Electron capture from Be³⁺ (n = 4) into Na¹⁰⁺ (n = 9)

An electron in ℝ³ has H = −½Δ − 11/r_A − 4/r_B in atomic units, with A and B fixed R apart. In ξ = (r_A+r_B)/R and η = (r_B−r_A)/R, the level 9kδ of NaBe¹⁴⁺ has axial angular momentum m = 2, one node in ξ and 5 nodes in η, and 10lδ has one more in η (the names are those of the united atom). How close do their energies E come for 17 ≤ R ≤ 25?

Bounds are rounded outwards (lower ones down, upper ones up). Percentages and the tables' bounds on the gap come from the printed numbers.

A's n = 9 parabolic state with n₁ = 1, n₂ = 5 has E ≈ −121/162 − 4/R − 216/(11R²) − 2592/(121R³), and B's n = 4 state with n₂ = 0 has E ≈ −1/2 − 11/R + 33/(2R²) + 99/(2R³). To order 1/R these uncertified curves meet at 7/(20/81) = 28.4, and with all their terms at 20.5. Their combinations have 5 + 0 = 5 or 6 nodes in η.

With E = −2p²/R², 2r_Ar_B(H−E) is the sum of X = −∂(ξ²−1)∂ + 4/(ξ²−1) + p²(ξ²−1) − 15Rξ on ξ > 1 and Y = −∂(1−η²)∂ + 4/(1−η²) + p²(1−η²) − 7Rη on |η| < 1. Both levels use X's second eigenvalue α, with Y's sixth or seventh β. Those never coincide, so 9kδ and 10lδ can't cross. As α + β grows with p and vanishes at a level, the level is above a trial energy exactly when α + β > 0 there. On Laguerre and Legendre series, X and Y are diagonal plus a sum of squares. Dropping the squares beyond a cut gives exact floors under α and β, and zeroing the coefficients beyond it gives ceilings.
At R = 21.45 and p = 15.015, 9kδ has α ≤ −218.48 and β ≤ 218.44, so α + β ≤ −0.04, and 10lδ has α ≥ −218.5 and β ≥ 218.6, so α + β ≥ 0.1. In Y, 225.5(1−η²) − 150.2η crests at η = −0.33 with the value 250.5, 32.1 above 9kδ's β ≈ 218.4, so the electron has to tunnel from B to A.

At 21.45, cuts at N Laguerre and L Legendre terms give:
N | L | 9kδ | 10lδ | apart by at least | time
3 | 14 | [−1.52, −0.97] | [−1.28, −0.90] | overlap | 10 ms
3 | 16 | [−1.25, −0.97] | [−1.05, −0.94] | overlap | 10 ms
4 | 18 | [−1.017, −0.979] | [−0.982, −0.972] | overlap | 10 ms
4 | 20 | [−0.9860, −0.9797] | [−0.9818, −0.9786] | overlap | 10 ms
5 | 23 | [−0.980281, −0.980218] | [−0.979440, −0.979381] | 0.000778 | 10 ms
6 | 26 | [−0.980228, −0.980226] | [−0.979390, −0.979389] | 0.000836 | 20 ms

From 17 to 25 the two trade places. The last column has each one's probability (uncertified) of being on B's side of the crest in Y's potential.
R | 9kδ | 10lδ | gap ≤ | on B
17 | [−1.100, −1.099] | [−1.062, −1.061] | 0.039 | 0.96, 0.08
21.3 | [−0.9832, −0.9831] | [−0.9818, −0.9817] | 0.0015 | 0.88, 0.12
21.4 | [−0.98114, −0.98113] | [−0.98023, −0.98022] | 0.00092 | 0.67, 0.33
21.45 | [−0.9802269, −0.9802268] | [−0.9793897, −0.9793896] | 0.000838 | 0.45, 0.55
21.5 | [−0.97941, −0.97940] | [−0.97848, −0.97847] | 0.00094 | 0.25, 0.75
21.6 | [−0.9780, −0.9779] | [−0.9765, −0.9764] | 0.0016 | 0.07, 0.93
25 | [−0.941, −0.940] | [−0.915, −0.914] | 0.027 | <0.01, >0.99

A table says nothing between its rows, but the product RE falls as R grows, by the virial theorem. So on a stretch [x, y] the gap is at least (y × 10lδ's floor at y − x × 9kδ's ceiling at x)/y. For instance,
on [24.3, 25], (24.3×0.946 − 25×0.915)/25 ≥ 0.00451;
on [23.75, 24.3], (23.75×0.952 − 24.3×0.927)/24.3 ≥ 0.00345;
on [23.31, 23.75], (23.31×0.957 − 23.75×0.936)/23.75 ≥ 0.00327;
on [21.4518, 21.4613], (21.4518×0.98019 − 21.4613×0.9792)/21.4613 ≥ 0.000556;
on [21.4424, 21.4518], (21.4424×0.98035 − 21.4518×0.97936)/21.4518 ≥ 0.000560;
on [21.4328, 21.4424], (21.4328×0.98052 − 21.4424×0.97953)/21.4424 ≥ 0.000551;
on [17.29, 18.05], (17.29×1.089 − 18.05×1.038)/18.05 ≥ 0.00514;
on [17, 17.29], (17×1.099 − 17.29×1.055)/17.29 ≥ 0.0255.
56 stretches prove a gap of at least 0.000500, 100 stretches (1.9 s) prove 0.000770, and 201 stretches (4.1 s) prove 0.000825. So the least gap is in [0.000825, 0.000838], which fixes it to 1.6%; its top end is 0.17% of Be³⁺'s n = 4 binding energy.

The slopes of the two series differ by 7/R² − 72.3/R³ − 213/R⁴ = 0.00687 at R = 21.5. With that, Landau–Zener theory (no bound) gives even odds of capture in one passage at the radial speed π(0.000838)²/(2 ln 2 × 0.00687) = 0.00023.